Two electrons in a prolate quantum dot

Two electrons in a trap with frequencies 1.5, 1.5 and 1 have the relative Hamiltonian H = p² + ¼[2.25(x² + y²) + z²] + λ/r on ℝ³, in oscillator units, with λ = 2. E₁ ≤ E₂ ≤ … are its singlet levels that are odd in z, with angular momentum 1 about that axis.

Bounds, including ρ, are rounded outwards (lower ones down, upper ones up). Gaps come from the printed numbers.

At λ = 0, the levels (i + ½) + 1.5(j + 1), with i odd and j = 1, 3, …, begin with 4.5 at (1, 1), 6.5 at (3, 1), 7.5 at (1, 3), 8.5 at (5, 1) and 9.5 at (3, 3). The tangent 2/r ≥ 3/2.51 − r²/2.51³ takes 0.2530 off each squared trap frequency, leaving modes 0.8643 and 1.4132. So E₁ ≥ 5.318 from 1.1952 + 1.5 × 0.8643 + 2 × 1.4132 and E₂ ≥ 7.046 from 1.1952 + 3.5 × 0.8643 + 2 × 1.4132.

Trial functions are rᵏ Y(l, m = 1) exp(−0.3r²), with θ the angle from the z axis and |l| ≤ k ≤ D. H sends rᵏ to [l(l + 1) − k(k + 1)]rᵏ⁻² + λrᵏ⁻¹ + (1.2k + 1.8)rᵏ + (0.2025 − 0.3125 cos²θ)rᵏ⁺², and between l = 2, 4 and 6, cos²θ has diagonal 3/7, 37/77, 27/55 and couplings √(8/147) and √(280/4719).

Levels rise with λ, and if Eₙ₊₁ ≥ ρ, a state with mean η < ρ and variance σ² proves Eₙ ≥ η − σ²/(ρ − η). So start from E₅ ≥ 9.5, and raise λ while the Ritz value of E₄ (D = 28) stays under that.
λ | Ritz values just below η | η − σ²/(ρ − η) | from here on
2 | 5.42, 7.26, 8.31 | 9.1767 − (1.4×10⁻¹⁶)/(9.5 − 9.1767) | E₄ ≥ 9.176

At λ = 2, take ρ = 9.176. On the lowest three Ritz vectors, each negative eigenvalue μ of H − ρ against (H − ρ)² gives one of Lehmann's lower bounds ρ + 1/μ, from E₃ down. E₁'s gap is relative to its Coulomb shift 0.918.
D | functions | E₃ | E₂ | E₁ | σ² for E₁ | gap | time
4 | 4 | [7.72, 8.51] | [7.19, 7.48] | [5.4149, 5.4239] | 0.026 | 0.98% | 8 ms
6 | 9 | [8.239, 8.320] | [7.240, 7.279] | [5.41763, 5.41802] | 0.0014 | 0.042% | 8 ms
8 | 16 | [8.3002, 8.3059] | [7.2593, 7.2622] | [5.417803, 5.417817] | 4.8×10⁻⁵ | 0.0015% | 10 ms
12 | 36 | [8.3051352, 8.3051436] | [7.2613492, 7.2613535] | [5.417811496, 5.417811505] | 2.9×10⁻⁸ | 9.8×10⁻⁷% | 20 ms
For E₁ alone, ρ = 7.046 would have served too. E₁'s trial state has weights 0.9499, 0.0487, 0.0014 in l = 2, 4, 6, and under 0.0001 in each other l.